Order of two Bloch levels at Γ in a monoclinic lattice with space group P2/m

A particle in the infinite continuum has H = −∇² + V, with

V = 0.3 C₁ − 0.4 C₂ − 0.6 C₃
C₁ = cos y
C₂ = cos z
C₃ = cos x cos y

The coordinates are the phases bᵢ·r of the cell's reciprocal basis, so ∇² = ∂x² + 0.5∂x∂z + 1.25∂y² + 1.5∂z², with energies in units of ħ²b₁²/2m. Reciprocal vectors G = (h, j, l) have integer entries, and |G|² = h² + 0.5hl + 1.25j² + 1.5l².

At Bloch vector k = (0, 0, 0), sector A is even under (x, y, z) → (x, −y, z), and odd under (−x, −y, −z). Sector B is even under (−x, −y, −z) and (x, −y, z). Bound their lowest levels, E_A and E_B, and Δ = E_B − E_A.

Bounds are rounded outwards (lower ones down, upper ones up). Percentages and bounds on Δ come from the printed numbers.

Term by term, V ≥ v = −(0.3×1 + 0.4×1 + 0.6×1) = −1.3.

Sector A has symmetrized waves of kinetic energy 1, 1.5, 2, …, of which nine are needed.

function | kinetic energy t | mean square
f₁ = sin x | 1 | 1/2
f₂ = sin(x − z) | 2 | 1/2
f₃ = sin x cos y | 2.25 | 1/4
f₄ = cos y sin z | 2.75 | 1/4
f₅ = sin(x + z) | 3 | 1/2
f₆ = sin(x − z) cos y | 3.25 | 1/4
f₇ = sin 2x cos y | 5.25 | 1/4
f₈ = sin(2x − z) cos y | 5.75 | 1/4
f₉ = sin(x − 2z) | 6 | 1/2

C₁f₁ = f₃
C₂f₁ = (1/2) f₂ + (1/2) f₅
C₃f₁ = (1/2) f₇
Vf₁ = −0.2 f₂ + 0.3 f₃ − 0.2 f₅ − 0.3 f₇
C₁f₂ = f₆
C₂f₂ = (1/2) f₁ + (1/2) f₉
C₃f₂ = −(1/2) f₄ + (1/2) f₈
Vf₂ = −0.2 f₁ + 0.3 f₄ + 0.3 f₆ − 0.3 f₈ − 0.2 f₉

So f₁ has energy θ = 1, and squared couplings (after normalization) w₂ = 0.2² = 0.04, w₃ = 0.3²/2 = 0.045, w₅ = 0.2² = 0.04 and w₇ = 0.3²/2 = 0.045. Orthogonal to f₁ and f₂, H ≥ t + v ≥ 1.5 − 1.3 = 0.2. So E = 0.199 is a lower bound if the Schur complement of H − E on f₁ and f₂ is nonnegative. Each other function lowers that by at most the product of its couplings over t + v − E, which leaves 1/2 × [[a, b], [b, c]], with
a = 0.801 − 0.045/0.751 − 0.04/1.501 − 0.045/3.751 ≥ 0.7024
c = 1.801 − 0.045/1.251 − 0.045/1.751 − 0.045/4.251 − 0.04/4.501 ≥ 1.7198
b = −0.2
As a > 0 and ac ≥ b², E_A ≥ 0.199. From above, f₁ + u f₂ has energy (1 − 0.4 u + 2 u²)/(1 + u²), and u = 0.19 gives E_A ≤ 0.962.

Sector B starts at t = 0, 1, 1.25, …, of which eight are needed.

function | t | mean square
g₁ = 1 | 0 | 1
g₂ = cos y | 1.25 | 1/2
g₃ = cos z | 1.5 | 1/2
g₄ = cos x cos y | 2.25 | 1/4
g₅ = cos y cos z | 2.75 | 1/4
g₆ = cos(x − z) cos y | 3.25 | 1/4
g₇ = cos(x + z) cos y | 4.25 | 1/4
g₈ = cos 2z | 6 | 1/2

C₁g₁ = g₂
C₂g₁ = g₃
C₃g₁ = g₄
Vg₁ = 0.3 g₂ − 0.4 g₃ − 0.6 g₄
C₁g₃ = g₅
C₂g₃ = (1/2) g₁ + (1/2) g₈
C₃g₃ = (1/2) g₆ + (1/2) g₇
Vg₃ = −0.2 g₁ + 0.3 g₅ − 0.3 g₆ − 0.3 g₇ − 0.2 g₈

Here θ = 0, and w₂ = 0.3²/2 = 0.045, w₃ = 0.4²/2 = 0.08 and w₄ = 0.6²/4 = 0.09. Keeping g₁ and g₃, with E = −0.301 below 1 − 1.3:
a = 0.301 − 0.045/0.251 − 0.09/1.251 ≥ 0.0497
c = 0.9005 − 0.0225/1.751 − 0.0225/2.251 − 0.0225/3.251 − 0.02/5.001 ≥ 0.8667
b = −0.2
As a > 0 and ac ≥ b², E_B ≥ −0.301. From above, g₁ + u g₃ has energy (−0.4 u + 0.75 u²)/(1 + 0.5 u²), and u = 0.26 gives E_B ≤ −0.051.

So far −1.263 ≤ Δ ≤ −0.25, which already puts B lower. Now let P project on a sector's n functions of least kinetic energy, listed above or not. Ritz's upper bound ignores the rest. Schur's lower bound keeps the couplings to them, but lowers V to −1.3 among them. Aronszajn's lowers W = V + 1.3 ≥ 0 to WP(PWP)⁻¹PW, and also bounds the second level, which Temple's inequality needs.

sector | n | Ritz (upper) | Schur | Aronszajn | Temple | (upper − best lower)/splitting | time
A | 1 | 1.00 | 0.19 | 0.19 | no bound | 79% | 3 ms
A | 3 | 0.97 | 0.71 | 0.74 | 0.16 | 22% | 3 ms
A | 7 | 0.909 | 0.891 | 0.891 | 0.804 | 1.8% | 4 ms
A | 17 | 0.89622 | 0.89578 | 0.89579 | 0.89112 | 0.042% | 4 ms
A | 38 | 0.8958617 | 0.8958558 | 0.8958558 | 0.8957291 | 0.00057% | 6 ms
B | 1 | 0.00 | −0.36 | −0.31 | no bound | 30% | 2 ms
B | 3 | −0.03 | −0.28 | −0.25 | −0.49 | 21% | 2 ms
B | 7 | −0.1275 | −0.1333 | −0.1327 | −0.1473 | 0.51% | 2 ms
B | 18 | −0.13139 | −0.13153 | −0.13153 | −0.13246 | 0.014% | 3 ms
B | 42 | −0.1315063 | −0.1315083 | −0.1315083 | −0.1315322 | 0.00019% | 4 ms

Hence −1.0273700 ≤ Δ ≤ −1.0273621, and B is lower. Among all the levels at this k (uncertified), E_A is band 3 and E_B is band 1.

First-order perturbation theory gives Δ = −1. Second order gives 1 − 0.04/1 − 0.045/1.25 − 0.04/2 − 0.045/4.25 ≈ 0.8934 for A, which is provably too low, by about 0.24% of |Δ|. For B it gives 0 − 0.045/1.25 − 0.08/1.5 − 0.09/2.25 ≈ −0.1293, which is provably too high, by about 0.21% of |Δ|.

Against E_B ≈ −0.13151, at n = 7 the Ritz value, −0.12755, is 0.00396 too high and the Schur bound, −0.13321, is 0.00170 too low. The omitted part of the state has mean kinetic energy 4.1 and mean potential −0.2 (uncertified), where the bound assumes −1.3. Giving every omitted function the least of their kinetic energies, 3, makes the Schur bound −0.13736, which multiplies its error by 3.4.